Bazley's bounds for two fermions on a ring, with dipolar repulsion

Two spin-polarized fermions on a ring have H = ½(p₁² + p₂²) + V, with V = 8/r³ along the chord r, for unit radius. E is the lowest level with total angular momentum 0.

Bounds are rounded outwards (lower ones down, upper ones up). Gaps come from the printed numbers.

Write the state as f(r) times the free state with momenta −1 and 1. On f, H = 1 + K + V, and means ⟨…⟩ have the weight r²(4 − r²)^(1/2) on [0, 2]. Here Krᵏ = ¼k(k + 4) rᵏ − k(k + 1) rᵏ⁻², so Kr² = −6 + 3r² and Kr⁴ = −20r² + 8r⁴. ⟨Krᵏ⟩ = 0 and ⟨r⟩ = μ = (64/15)/π ≈ 1.358122 give ⟨r²⟩ = 2, ⟨r³⟩ = (16/7)μ, ⟨r⁴⟩ = 5, ⟨r⁵⟩ = (128/21)μ, ⟨r⁶⟩ = 14, ⟨r⁷⟩ = (4096/231)μ, ⟨r⁸⟩ = 42, ⟨r⁹⟩ = (163840/3003)μ and ⟨r¹¹⟩ = (524288/3003)μ.

K has eigenfunctions f₀ = 1, f₁ = 1 − (1/2)r² and f₂ = 1 − (4/3)r² + (1/3)r⁴, at 0, 3 and 8, and ⟨f₁²⟩ = ⟨1 − r² + (1/4)r⁴⟩ = 1 − 2 + 5/4 = 1/4 and ⟨f₂²⟩ = ⟨1 − (8/3)r² + (22/9)r⁴ − (8/9)r⁶ + (1/9)r⁸⟩ = 1 − 16/3 + 110/9 − 112/9 + 14/3 = 1/9. If P projects on the first n, Schwarz's inequality gives Bazley's V ≥ P(PV⁻¹P)⁻¹P. K plus this smaller operator is an n × n matrix with all other levels untouched, so its levels are lower bounds. V⁻¹ = r³/8 needs
⟨f₀|r³|f₀⟩ = ⟨r³⟩ = (16/7)μ
⟨f₀|r³|f₁⟩ = ⟨r³ − (1/2)r⁵⟩ = (16/7)μ − (64/21)μ = −(16/21)μ
⟨f₁|r³|f₁⟩ = ⟨r³ − r⁵ + (1/4)r⁷⟩ = (16/7)μ − (128/21)μ + (1024/231)μ = (48/77)μ
⟨f₀|r³|f₂⟩ = ⟨r³ − (4/3)r⁵ + (1/3)r⁷⟩ = (16/7)μ − (512/63)μ + (4096/693)μ = (16/231)μ
⟨f₁|r³|f₂⟩ = ⟨r³ − (11/6)r⁵ + r⁷ − (1/6)r⁹⟩ = (16/7)μ − (704/63)μ + (4096/231)μ − (81920/9009)μ = −(752/3003)μ
⟨f₂|r³|f₂⟩ = ⟨r³ − (8/3)r⁵ + (22/9)r⁷ − (8/9)r⁹ + (1/9)r¹¹⟩ = (16/7)μ − (1024/63)μ + (8192/189)μ − (1310720/27027)μ + (524288/27027)μ = (1072/3861)μ.
Normalized, V⁻¹ ≈ [[0.3880, −0.2587, 0.03528], [−0.2587, 0.4233, −0.2551], [0.03528, −0.2551, 0.4242]], which is inverted before rounding.
n = 1 gives the level 8/((16/7)μ) ≈ 2.577 < 3, so E − 1 ≥ 2.577.
For n = 2, inverting and adding K gives [[4.3488, 2.6576], [2.6576, 6.9864]], with lowest eigenvalue 5.6676 − √(1.3188² + 2.6576²) ≈ 2.701 < 8, so E − 1 ≥ 2.700.
For n = 3, inverting and adding K gives [[5.676, 4.993, 2.530], [4.993, 11.097, 4.454], [2.530, 4.454, 12.825]], with lowest eigenvalue 2.704 < 15, so E − 1 ≥ 2.703.

Against the weight's r², ⟨r⁻³⟩ diverges, so first-order theory gives no upper bound. Here are the bounds on E − 1, with gaps relative to V's shift of this level, about 2.71.
n | lower | below the final upper bound
1 | 2.577 | 4.8%
2 | 2.7007 | 0.27%
4 | 2.7061 | 0.070%
8 | 2.707959 | 0.0013%
16 | 2.707993124 | 2.3×10⁻⁶%
32 | 2.707993174 | 4.4×10⁻⁷%
Inner projections and Rayleigh–Ritz on 12 powers of r, odd ones included and the trial ones starting at r (60 ms), give 2.707993168 ≤ E − 1 ≤ 2.707993186. Altogether 3.707993174 ≤ E ≤ 3.707993186.